Bounds on the spread of a π₁ hole in 3,4-dimethylenethiophene

3,4-Dimethylenethiophene, C₆H₆S, is the planar ring S–CH–C(CH₂)–C(CH₂)–CH, numbered 1 to 5 in that order, with C6 on C3 and C7 on C4. The ring atoms lie on a circle in the yz plane, with z pointing from its centre to S1 and numbers increasing from +z towards +y, and outside bonds are radial (120° angles within substituents). Its bonds, and their symmetric copies, are S1–C2 = 1.67, C2–C3 = 1.45, C3–C4 = 1.51, C3–C6 = 1.36 and C–H = 1.09 Å. Ĥ is the Coulomb Hamiltonian of 8 π electrons (50 more are frozen) in 7 orbitals: π₁² π₂² π₃² π₄² of Hartree–Fock (RHF) in cc-pVDZ, and the 3 virtual π combinations closest to the STO-3G space. Its rounded integrals define a finite-basis problem, not the continuum one. Energies are in eV, with totals counted from E(RHF) = −628.102 Eh. The Fock levels are π₁ −14.57 (33% on S1), π₂ −10.84 (34% on S1), π₃ −10.28 (19% each on C2 and C5), π₄ −6.10 (26% each on C2 and C5), π₅ 2.84 (26% on S1), π₆ 7.56 (17% each on C3 and C4) and π₇ 11.17 (32% each on C3 and C4). Percentages are uncertified weights of orbitals on atoms and, below, of vectors in excitations i → a of the RHF determinant (only the largest are listed).

ψ is the lowest of 254 ¹A₁ states (in C₂v). An electron is suddenly removed from π₁. Bound the probability F(t) that the ion is left less than t above ψ, from k Lanczos steps on the normalized hole state. Their diagonal and off-diagonal elements a_k and b_k are fixed by its first 2k energy moments (ψ comes from an untimed, verified diagonalization). Bounds are rounded outwards. Widths are taken from the printed bounds; other table entries, intermediate steps and diagnostics use unrounded values.

The π₁ spin orbital has occupation 0.9891, and its hole spreads over 392 ²B₁ states with mean a₁ = 14.599, against Koopmans' 14.57. The variance, b₁² = 3.333², is 20% π₃ π₄ → π₅, 11% π₁ π₂ → π₅ and 8.8% π₂² → π₅. By Cantelli, F(11) ≤ 3.333²/(3.333² + 3.599²) ≈ 0.462 and F(23) ≥ 8.401²/(3.333² + 8.401²) ≈ 0.864.

With a₂ = 19.569 and b₂ = 7.328, the orthonormal polynomials at t = 17 are p₁ = 2.401/3.333 = 0.7204 and p₂ = (−2.569×0.7204 − 3.333)/7.328 = −0.7074. So a line at 17 can hold at most 1/(1 + 0.7204² + 0.7074²) ≈ 0.496. It does so when the Lanczos matrix is extended to 3×3 with the diagonal element 17 − 7.328×0.7204/(−0.7074) ≈ 24.5, which gives the rounded weights 0.4881 at 11.6, 0.4952 at 17 and 0.0167 at 30. By the Chebyshev–Markov–Stieltjes inequalities, its weight below t, without and with that line, encloses the true one: F(17) is in [0.488, 0.984]. No gap is needed.

The chain goes on with (a, b) = (25.8, 9.4), (29.8, 12.2), …, and 32 steps take 7 ms. The table bounds F(t), and its last row the most that any cell of a fine partition of the energy axis can hold:
t | k = 1 | k = 2 | k = 4 | k = 8 | k = 16 | k = 32
11 | [0, 0.462] | [0, 0.355] | [0, 0.334] | [0.013, 0.269] | [0.019, 0.252] | [0.207, 0.211]
13 | [0, 0.814] | [0, 0.813] | [0.075, 0.667] | [0.119, 0.591] | [0.231, 0.383] | [0.246, 0.360]
14 | [0, 0.969] | [0.033, 0.916] | [0.175, 0.789] | [0.213, 0.740] | [0.260, 0.648] | [0.355, 0.380]
15 | [0.014, 1] | [0.178, 0.951] | [0.273, 0.897] | [0.340, 0.851] | [0.441, 0.804] | [0.662, 0.742]
16 | [0.150, 1] | [0.349, 0.970] | [0.383, 0.956] | [0.480, 0.916] | [0.634, 0.851] | [0.724, 0.801]
17 | [0.341, 1] | [0.488, 0.984] | [0.523, 0.974] | [0.618, 0.947] | [0.732, 0.888] | [0.776, 0.839]
19 | [0.635, 1] | [0.670, 0.998] | [0.760, 0.987] | [0.805, 0.975] | [0.835, 0.963] | [0.877, 0.944]
23 | [0.864, 1] | [0.873, 1] | [0.921, 0.998] | [0.941, 0.995] | [0.958, 0.991] | [0.966, 0.985]
any one line | ≤ 1 | ≤ 0.89 | ≤ 0.63 | ≤ 0.53 | ≤ 0.43 | ≤ 0.36

Diagonalization (uncertified) finds the main lines 0.19 at 10.88 (34% π₄² → π₆), 0.12 at 12.97 (51% π₃ π₄ → π₅), 0.33 at 14.48 (27% π₁ hole) and 0.057 at 15.25 (18% π₃² → π₅). The widest interval left, at t = 13, is 0.03 eV from the line at 12.97. At k = 16, the moments prove that no state of the ion holds half of the π₁ hole, so the orbital picture fails for it.

For each hole, the same bounds on F at a window's two ends bound the weight in it:
hole | occupation | a₁ | b₁ | k | heaviest Ritz line | window | weight in it
π₁ | 0.989 | 14.60 | 3.33 | 32 | 0.348 at 14.49 | 12 to 16 | [0.485, 0.564]
π₂ | 0.979 | 11.19 | 2.95 | 32 | 0.504 at 11.39 | 9 to 13 | [0.560, 0.563]
π₃ | 0.963 | 10.90 | 3.08 | 32 | 0.818 at 9.73 | 8 to 12 | [0.817, 0.818]
π₄ | 0.908 | 7.19 | 3.34 | 32 | 0.912 at 6.23 | 4 to 8 | [0.912, 0.913]